A sum of squares for the transverse-field Ising model on an infinite comb

Each site has a spin ½ with Pauli matrices X, Y, Z, and a string is a product of these. H is the sum of h over all shifts of the site numbers by multiples of 2. Enclose the ground-state energy per cell, e₀, for
  (a) h = 2Z₁Z₂ + 2Z₁Z₃ − 3X₁ − 3X₂
  (b) h = −3Z₁Z₂ − 3Z₁Z₃ − 3X₁ − X₂

Bounds are rounded outwards (lower ones down, upper ones up). Unless stated otherwise, percentages come from the rounded numbers as printed.

(a) Giving each term its own lowest eigenvalue, e₀ ≥ −10. The aim is to write the energy as a constant plus squares A†A, whose means cannot be negative. H is unchanged by shifts. Average the ground state over them, and write ≃ between operators that then have equal means. In A†A, two strings with real coefficients leave a cross term only if they commute, and a relative factor i reverses that. Take
  A₁ = 12 + 4Z₁Z₃ + 2Z₃Z₅ − 12X₃ + 3iZ₃Y₄ + 3iY₃Z₅ + Z₁Z₅
    A₁†A₁ = 327 + 100Z₁Z₃ + 128Z₃Z₅ − 276X₃ + 40Z₁Z₅ − 72Y₃Y₄ ≃ 327 + 228Z₁Z₃ − 276X₁ + 40Z₁Z₅ − 72Y₁Y₂
  A₂ = 6 + 2Z₁Z₃ − 3X₁ − 3Z₁Z₅
    A₂² = 58 + 24Z₁Z₃ − 36X₁ − 36Z₁Z₅ − 12Z₃Z₅ ≃ 58 + 12Z₁Z₃ − 36X₁ − 36Z₁Z₅
  A₃ = 10 + 6Z₁Z₂ − 9X₂ − 2iY₁Z₂
    A₃†A₃ = 221 + 120Z₁Z₂ − 180X₂ − 24X₁ + 36Y₁Y₂
Let W = A₁†A₁ + A₂² + 2A₃†A₃, and compare it with the energy term by term:
operator | coefficient in W | in 120h
Z₁Z₂ | 2·120 = 240 | 240
Z₁Z₃ | 228 + 12 = 240 | 240
X₁ | −276 − 36 + 2·(−24) = −360 | −360
X₂ | 2·(−180) = −360 | −360
Z₁Z₅ | 40 − 36 = 4 | 0
Y₁Y₂ | −72 + 2·36 = 0 | 0
1 | 327 + 58 + 2·221 = 827 | 0
So 120h ≃ W − 827 − 4Z₁Z₅. As ⟨W⟩ ≥ 0 and no string's mean exceeds 1 in size, e₀ ≥ (−827 − 4)/120 = −6.925.

For an upper bound, take these blocks side by side (unnormalized, with Z = 1 on ↑), repeated every four sites:
  |↑↑⟩ + |↑↓⟩ + 3|↓↑⟩ + 2|↓↓⟩ on sites 1 and 2, with ⟨X₁⟩ = 2/3, ⟨Z₁⟩ = −11/15, ⟨X₂⟩ = 14/15, ⟨Z₁Z₂⟩ = −1/3
  2|↑↑⟩ + 3|↑↓⟩ + |↓↑⟩ + |↓↓⟩ on sites 3 and 4, with ⟨X₃⟩ = 2/3, ⟨Z₃⟩ = 11/15, ⟨X₄⟩ = 14/15, ⟨Z₃Z₄⟩ = −1/3
A term's mean is the product of its parts' means in the blocks. The terms of h and of its shift by 2 give e₀ ≤ [2·(−1/3) + 2·(−11/15)·(11/15) − 3·(2/3) − 3·(14/15) + 2·(−1/3) + 2·(11/15)·(−11/15) − 3·(2/3) − 3·(14/15)]/2 = −1472/225 ≤ −6.5422.

Hence −6.925 ≤ e₀ ≤ −6.5422, a gap of 5.9% of the trial energy's depth below the spectrum's mean (at 0). A ring of 12 sites gives −6.729 (uncertified). Of the unrounded lower bound's slack in that ring, in shares rounded to add up, the squares in turn hold 26%, 56%, 6%, and the leftover terms 12%.

(b) Term by term, e₀ ≥ −10. Average as before. Take
  A₁ = 4 − 5Z₁Z₂ + 2iZ₁Y₂ + 2iY₁Z₃
    A₁†A₁ = 49 − 40Z₁Z₂ − 20X₂ − 20X₁Z₂Z₃
  A₂ = 6 − 9Z₁Z₃ − 2iY₁Z₂ + 6iY₁Z₃ + 2Z₂Z₃
    A₂†A₂ = 161 − 108Z₁Z₃ + 36X₁Z₂Z₃ − 108X₁ − 36Z₁Z₂
Let W = 9A₁†A₁ + 5A₂†A₂:
operator | in W | in 180h
Z₁Z₂ | 9·(−40) + 5·(−36) = −540 | −540
Z₁Z₃ | 5·(−108) = −540 | −540
X₁ | 5·(−108) = −540 | −540
X₂ | 9·(−20) = −180 | −180
X₁Z₂Z₃ | 9·(−20) + 5·36 = 0 | 0
1 | 9·49 + 5·161 = 1246 | 0
So 180h ≃ W − 1246. As ⟨W⟩ ≥ 0, e₀ ≥ −623/90 ≥ −6.9223.

For an upper bound, take these blocks side by side, repeated every two sites:
  |↑⟩ + 6|↓⟩ on site 1, with ⟨X₁⟩ = 12/37, ⟨Z₁⟩ = −35/37
  |↑⟩ + 6|↓⟩ on site 2, with ⟨X₂⟩ = 12/37, ⟨Z₂⟩ = −35/37
This gives ⟨h⟩ = −3·(−35/37)·(−35/37) − 3·(−35/37)·(−35/37) − 3·(12/37) − 12/37 = −9126/1369 ≤ −6.6661.

Hence −6.9223 ≤ e₀ ≤ −6.6661, a gap of 3.8% of the trial energy's depth below the spectrum's mean (at 0). A ring of 12 sites gives −6.682. The squares hold 22%, 78%.